Order of two Bloch levels at L in a face-centred cubic lattice with space group Fd3̄

A particle in the infinite continuum has H = −∇² + V, with

V = 0.5 C₁ + 0.2 C₂
C₁ = cos(2x + 2y) − cos(2x − 2y) + cyclic
C₂ = cos(5x + 3y + z) + cos(5x + 3y − z) − cos(5x − 3y + z) + cos(5x − 3y − z) + cyclic

Lengths are in units of a/2π and energies of (2πħ/a)²/2m, for a cube of side a. Reciprocal vectors G = (h, j, l) have integer entries that are all even or all odd, and |G|² = h² + j² + l².

At Bloch vector k = (1/2, 1/2, 1/2), sector A is even under (x, y, z) → (−y, −z, −x). Sector B is odd under (−y, −z, −x). Bound their lowest levels, E_A and E_B, and Δ = E_B − E_A. “+ cyclic” adds the two images, under x → y → z → x, of all the terms before it in its sum.

Bounds are rounded outwards (lower ones down, upper ones up), and each term in a sum's upper bound is rounded up. Percentages and bounds on Δ come from the printed numbers.

Term by term V ≥ −(0.5×6 + 0.2×12) = −5.4, and subdividing the cell proves V ≥ v = −4.7.

Sector A has symmetrized waves of kinetic energy 0.75, 2.75, 4.75, …, of which 13 are needed.

function | kinetic energy t | mean square
f₁ = cos(x/2 + y/2 + z/2) | 0.75 | 1/2
f₂ = cos(3x/2 + 3y/2 − z/2) + cyclic | 4.75 | 3/2
f₃ = cos(5x/2 + y/2 − 3z/2) + cyclic | 8.75 | 3/2
f₄ = cos(5x/2 − 3y/2 + z/2) + cyclic | 8.75 | 3/2
f₅ = cos(5x/2 + 5y/2 + z/2) + cyclic | 12.75 | 3/2
f₆ = cos(9x/2 + 5y/2 + z/2) + cyclic | 26.75 | 3/2
f₇ = cos(9x/2 + 5y/2 − 3z/2) + cyclic | 28.75 | 3/2
f₈ = cos(9x/2 − 7y/2 + z/2) + cyclic | 32.75 | 3/2
f₉ = cos(9x/2 − 7y/2 − 3z/2) + cyclic | 34.75 | 3/2
f₁₀ = cos(11x/2 − 5y/2 − z/2) + cyclic | 36.75 | 3/2
f₁₁ = cos(11x/2 − 5y/2 + 3z/2) + cyclic | 38.75 | 3/2
f₁₂ = cos(11x/2 + 7y/2 − z/2) + cyclic | 42.75 | 3/2
f₁₃ = cos(11x/2 + 7y/2 + 3z/2) + cyclic | 44.75 | 3/2

C₁f₁ = (1/2) f₂ − (1/2) f₃ − (1/2) f₄ + (1/2) f₅
C₂f₁ = (1/2) f₆ + (1/2) f₇ − (1/2) f₈ + (1/2) f₉ + (1/2) f₁₀ − (1/2) f₁₁ + (1/2) f₁₂ + (1/2) f₁₃
Vf₁ = 0.25 f₂ − 0.25 f₃ − 0.25 f₄ + 0.25 f₅ + 0.1 f₆ + 0.1 f₇ − 0.1 f₈ + 0.1 f₉ + 0.1 f₁₀ − 0.1 f₁₁ + 0.1 f₁₂ + 0.1 f₁₃

So f₁ has energy θ = 0.75, and squared couplings (after normalization) w₂ = 0.25²×3 = 0.1875, w₃ = 0.25²×3 = 0.1875, w₄ = 0.25²×3 = 0.1875, w₅ = 0.25²×3 = 0.1875, w₆ = 0.1²×3 = 0.03, w₇ = 0.1²×3 = 0.03, w₈ = 0.1²×3 = 0.03, w₉ = 0.1²×3 = 0.03, w₁₀ = 0.1²×3 = 0.03, w₁₁ = 0.1²×3 = 0.03, w₁₂ = 0.1²×3 = 0.03 and w₁₃ = 0.1²×3 = 0.03. Orthogonal to f₁, H ≥ t + v ≥ 2.75 − 4.7 = −1.95. By the Schur complement, any E below −1.95 with Σ w/(t + v − E) ≤ θ − E is a lower bound. At E = −1.96 the sum is 0.1875/2.01 + 0.375/6.01 + 0.1875/10.01 + 0.03/24.01 + 0.03/26.01 + 0.03/30.01 + 0.03/32.01 + 0.03/34.01 + 0.03/36.01 + 0.03/40.01 + 0.03/42.01 ≤ 0.094 + 0.063 + 0.019 + 0.002 + 0.002 + 0.001 + 0.001 + 0.001 + 0.001 + 0.001 + 0.001 = 0.186, and θ − E = 2.71, so E_A ≥ −1.96. Temple's inequality gives nothing from f₁, since −1.95, the bound on the sector's second level, doesn't exceed θ. V averages −0.5 in f₂, so f₁ + u f₂ has energy (0.75 + 1.5 u + 12.75 u²)/(1 + 3 u²), and u = −0.07 gives E_A ≤ 0.70.

Sector B starts at t = 0.75, 2.75, 4.75, …, of which 13 are needed.

function | t | mean square
g₁ = sin(x/2 + y/2 + z/2) | 0.75 | 1/2
g₂ = sin(3x/2 + 3y/2 − z/2) + cyclic | 4.75 | 3/2
g₃ = sin(5x/2 + y/2 − 3z/2) + cyclic | 8.75 | 3/2
g₄ = sin(5x/2 − 3y/2 + z/2) + cyclic | 8.75 | 3/2
g₅ = sin(5x/2 + 5y/2 + z/2) + cyclic | 12.75 | 3/2
g₆ = sin(9x/2 + 5y/2 + z/2) + cyclic | 26.75 | 3/2
g₇ = sin(9x/2 + 5y/2 − 3z/2) + cyclic | 28.75 | 3/2
g₈ = sin(9x/2 − 7y/2 + z/2) + cyclic | 32.75 | 3/2
g₉ = sin(9x/2 − 7y/2 − 3z/2) + cyclic | 34.75 | 3/2
g₁₀ = sin(11x/2 − 5y/2 − z/2) + cyclic | 36.75 | 3/2
g₁₁ = sin(11x/2 − 5y/2 + 3z/2) + cyclic | 38.75 | 3/2
g₁₂ = sin(11x/2 + 7y/2 − z/2) + cyclic | 42.75 | 3/2
g₁₃ = sin(11x/2 + 7y/2 + 3z/2) + cyclic | 44.75 | 3/2

C₁g₁ = −(1/2) g₂ − (1/2) g₃ − (1/2) g₄ + (1/2) g₅
C₂g₁ = −(1/2) g₆ − (1/2) g₇ + (1/2) g₈ − (1/2) g₉ + (1/2) g₁₀ − (1/2) g₁₁ + (1/2) g₁₂ + (1/2) g₁₃
Vg₁ = −0.25 g₂ − 0.25 g₃ − 0.25 g₄ + 0.25 g₅ − 0.1 g₆ − 0.1 g₇ + 0.1 g₈ − 0.1 g₉ + 0.1 g₁₀ − 0.1 g₁₁ + 0.1 g₁₂ + 0.1 g₁₃

Here θ = 0.75, and w₂ = 0.25²×3 = 0.1875, w₃ = 0.25²×3 = 0.1875, w₄ = 0.25²×3 = 0.1875, w₅ = 0.25²×3 = 0.1875, w₆ = 0.1²×3 = 0.03, w₇ = 0.1²×3 = 0.03, w₈ = 0.1²×3 = 0.03, w₉ = 0.1²×3 = 0.03, w₁₀ = 0.1²×3 = 0.03, w₁₁ = 0.1²×3 = 0.03, w₁₂ = 0.1²×3 = 0.03 and w₁₃ = 0.1²×3 = 0.03. E must stay below 2.75 − 4.7 = −1.95. At E = −1.96 the sum is 0.1875/2.01 + 0.375/6.01 + 0.1875/10.01 + 0.03/24.01 + 0.03/26.01 + 0.03/30.01 + 0.03/32.01 + 0.03/34.01 + 0.03/36.01 + 0.03/40.01 + 0.03/42.01 ≤ 0.094 + 0.063 + 0.019 + 0.002 + 0.002 + 0.001 + 0.001 + 0.001 + 0.001 + 0.001 + 0.001 = 0.186, and θ − E = 2.71, so E_B ≥ −1.96. Temple fails, as −1.95 ≤ θ. V averages −0.5 in g₂, so g₁ + u g₂ has energy (0.75 − 1.5 u + 12.75 u²)/(1 + 3 u²), and u = 0.07 gives E_B ≤ 0.70.

So far −2.66 ≤ Δ ≤ 2.66, which leaves the order open. Now let P project on a sector's n functions of least kinetic energy, listed above or not. Ritz's upper bound ignores the rest. Schur's lower bound keeps the couplings to them, but lowers V to −4.7 among them. Aronszajn's lowers W = V + 4.7 ≥ 0 to WP(PWP)⁻¹PW, and also bounds the second level, which Temple's inequality needs.

sector | n | Ritz (upper) | Schur | Aronszajn | Temple | (upper − best lower)/splitting | time
A | 1 | 0.75 | −1.96 | −1.96 | no bound | 6.9×10⁴% | 4 ms
A | 3 | 0.70 | 0.54 | 0.54 | −0.37 | 4075% | 6 ms
A | 7 | 0.642 | 0.600 | 0.601 | 0.286 | 1044% | 6 ms
A | 17 | 0.6212 | 0.6112 | 0.6113 | 0.4315 | 252% | 9 ms
A | 40 | 0.6157 | 0.6120 | 0.6121 | 0.5295 | 92% | 18 ms
A | 94 | 0.612516 | 0.612499 | 0.612499 | 0.611771 | 0.43% | 50 ms
A | 180 | 0.61250046 | 0.61250016 | 0.61250016 | 0.61247870 | 0.0076% | 0.1 s
B | 1 | 0.75 | −1.96 | −1.96 | no bound | 6.9×10⁴% | 4 ms
B | 3 | 0.70 | 0.54 | 0.54 | −0.37 | 4075% | 5 ms
B | 7 | 0.642 | 0.604 | 0.605 | 0.316 | 942% | 6 ms
B | 17 | 0.6234 | 0.6152 | 0.6153 | 0.4616 | 206% | 9 ms
B | 40 | 0.6195 | 0.6160 | 0.6160 | 0.5362 | 89% | 19 ms
B | 94 | 0.616440 | 0.616425 | 0.616425 | 0.615799 | 0.38% | 49 ms
B | 180 | 0.61642650 | 0.61642631 | 0.61642631 | 0.61641247 | 0.0048% | 0.1 s

Hence 0.00392585 ≤ Δ ≤ 0.00392634, and A is lower. The table's percentages take the splitting as 0.003926095. Among all the levels at this k (uncertified), E_A is band 1 and E_B is band 2.

First-order perturbation theory gives Δ = 0, missing the splitting. Second order gives 0.75 − 0.1875/4 − 0.375/8 − 0.1875/12 − 0.03/26 − 0.03/28 − 0.03/32 − 0.03/34 − 0.03/36 − 0.03/38 − 0.03/42 − 0.03/44 ≈ 0.63356 for A, which is provably too high, by about 536% of |Δ|. For B it gives 0.75 − 0.1875/4 − 0.375/8 − 0.1875/12 − 0.03/26 − 0.03/28 − 0.03/32 − 0.03/34 − 0.03/36 − 0.03/38 − 0.03/42 − 0.03/44 ≈ 0.63356, which is provably too high, by about 436% of |Δ|.

Against E_A ≈ 0.6125, at n = 7 the Ritz value, 0.6411, is 0.0286 too high and the Schur bound, 0.6006, is 0.0119 too low. The omitted part of the state has mean kinetic energy 15 and mean potential −0.8 (uncertified), where the bound assumes −4.7. Giving every omitted function the least of their kinetic energies, 10.75, makes the Schur bound 0.5500, which multiplies its error by 5.3. Using the floor −5.4 instead makes the Schur bound 0.5971, which multiplies its error by 1.3.